Anticommuting sets for the transverse-field Ising model on an infinite decorated chain of three sites per cell

Each site has a spin ½ with Pauli matrices X, Y, Z, and a string is a product of these. H is the sum of h over all shifts of the site numbers by multiples of 3. Enclose the ground-state energy per cell, e₀, for
  (a) h = −3Z₁Z₂ + Z₁Z₄ + 2Z₁Z₅ + Z₂Z₃ − 3Z₂Z₆ − 3Z₃Z₄ − 3X₁ − 5X₂ − 5X₃
  (b) h = −2Z₁Z₂ − 2Z₁Z₄ − 2Z₁Z₅ − 2Z₂Z₃ − 2Z₂Z₆ − 2Z₃Z₄ − X₁ − X₂ − X₃

Bounds are rounded outwards (lower ones down, upper ones up). Percentages come from the rounded numbers as printed.

(a) Giving each term its own lowest eigenvalue, e₀ ≥ −26. After averaging the state over shifts, a string and its shifts have the same mean. These terms anticommute:
  Z₁Z₂ with X₁, X₂
  Z₁Z₄ with X₁, X₄
  Z₁Z₅ with X₁, X₅
  Z₂Z₃ with X₂, X₃
  Z₂Z₆ with X₂, X₆
  Z₃Z₄ with X₃, X₄
A sum Σ aP of mutually anticommuting strings squares to Σ a², so it is at least −√(Σ a²). Splitting the terms into such groups,
  −3X₁ − 3Z₁Z₂ ≥ −√(9 + 9) = −3√2
  −5X₂ − 3Z₂Z₆ ≥ −√(25 + 9) = −√34
  −5X₃ − 3Z₃Z₄ ≥ −√(25 + 9) = −√34
  Z₂Z₃ + Z₁Z₄ + 2Z₁Z₅ ≥ −4 (term by term)
and e₀ ≥ −4 − 3√2 − 2√34 ≥ −19.9046.

Putting a = ⟨P⟩ gives Σ⟨P⟩² ≤ 1 on any such set. These inequalities can be added with weights, even where the sets overlap. The weighted sets
  3 × {Z₁Z₂, X₂}
  1 × {Z₂Z₃, X₃}
  1 × {Z₁Z₄, X₁}
  3 × {Z₃Z₄, X₃}
  2 × {Z₁Z₅, X₁}
  2 × {Z₂Z₆, X₂}
  1 × {Z₂Z₆, X₆}
add up to 3⟨Z₁Z₂⟩² + ⟨Z₁Z₄⟩² + 2⟨Z₁Z₅⟩² + ⟨Z₂Z₃⟩² + 3⟨Z₂Z₆⟩² + 3⟨Z₃Z₄⟩² + 3⟨X₁⟩² + 5⟨X₂⟩² + 5⟨X₃⟩² ≤ 13. By Cauchy–Schwarz, with each squared coupling divided by its coefficient in that sum,
  ⟨h⟩² ≤ 13·(9/3 + 1 + 4/2 + 1 + 9/3 + 9/3 + 9/3 + 25/5 + 25/5) = 338,
so e₀ ≥ −13√2 ≥ −18.3848.

For an upper bound, start from the state with X₁ = X₂ = X₃ = 1, repeated every three sites. With c = cos θ and s = sin θ, U = exp(iθG/2) has U†PU = cP + i·sPG if P anticommutes with G. Apply U, with all its repeats, in turn for
  G = Y₁Z₂, c₁ = 12/13, s₁ = 5/13
  G = Y₃Z₄, c₂ = 12/13, s₂ = 5/13
  G = Z₂Y₆, c₃ = 24/25, s₃ = 7/25
Only products of the fixed strings have nonzero means in the starting state, so ⟨Z₁Z₂⟩ = s₁ = 5/13, ⟨Z₁Z₄⟩ = ⟨Z₁Z₅⟩ = ⟨Z₂Z₃⟩ = 0, ⟨Z₂Z₆⟩ = c₂s₃ = 84/325, ⟨Z₃Z₄⟩ = s₂c₃ = 24/65, ⟨X₁⟩ = c₁c₂ = 144/169, ⟨X₂⟩ = c₁c₃ = 288/325, ⟨X₃⟩ = c₂c₃ = 288/325. This gives ⟨h⟩ = −3·(5/13) − 3·(84/325) − 3·(24/65) − 3·(144/169) − 5·(288/325) − 5·(288/325) ≤ −14.4546.

Hence −18.3848 ≤ e₀ ≤ −14.4546, a gap of 27% of the trial energy's depth below the spectrum's mean (at 0). A ring of 12 sites gives −16.616 (uncertified).

(b) Term by term, e₀ ≥ −15. Grouping the terms,
  −X₁ − 2Z₁Z₂ ≥ −√(1 + 4) = −√5
  −X₂ − 2Z₂Z₃ ≥ −√(1 + 4) = −√5
  −X₃ − 2Z₃Z₄ ≥ −√(1 + 4) = −√5
  −2Z₁Z₄ − 2Z₁Z₅ − 2Z₂Z₆ ≥ −6 (term by term)
and e₀ ≥ −6 − 3√5 ≥ −12.7083.

The weighted sets
  1 × {Z₁Z₂, X₂}
  1 × {Z₂Z₃, X₃}
  1 × {Z₁Z₄, X₁}
  1 × {Z₃Z₄, X₃}
  1 × {Z₁Z₅, X₁}
  1 × {Z₂Z₆, X₂}
add up to ⟨Z₁Z₂⟩² + ⟨Z₁Z₄⟩² + ⟨Z₁Z₅⟩² + ⟨Z₂Z₃⟩² + ⟨Z₂Z₆⟩² + ⟨Z₃Z₄⟩² + 2⟨X₁⟩² + 2⟨X₂⟩² + 2⟨X₃⟩² ≤ 6. By Cauchy–Schwarz,
  ⟨h⟩² ≤ 6·(4 + 4 + 4 + 4 + 4 + 4 + 1/2 + 1/2 + 1/2) = 153,
so e₀ ≥ −3√17 ≥ −12.3694.

For an upper bound, take the state (unnormalized, with Z = 1 on ↑), repeated every three sites:
  |↓↑↓⟩ + 7|↓↓↓⟩ on sites 2, 6 and 7, with ⟨X₂⟩ = ⟨X₇⟩ = 0, ⟨Z₂⟩ = ⟨Z₇⟩ = −1, ⟨X₆⟩ = 7/25, ⟨Z₆⟩ = −24/25, ⟨Z₂Z₆⟩ = ⟨Z₆Z₇⟩ = 24/25
A term's mean is the product of its parts' means in the blocks. This gives ⟨h⟩ = −2·(−1)·(−1) − 2·(−1)·(−1) − 2·(−1)·(−1) − 2·(−1)·(−24/25) − 2·(24/25) − 2·(24/25) − 7/25 = −12.04.

Hence −12.3694 ≤ e₀ ≤ −12.04, a gap of 2.7% of the trial energy's depth below the spectrum's mean (at 0). A ring of 12 sites gives −12.196.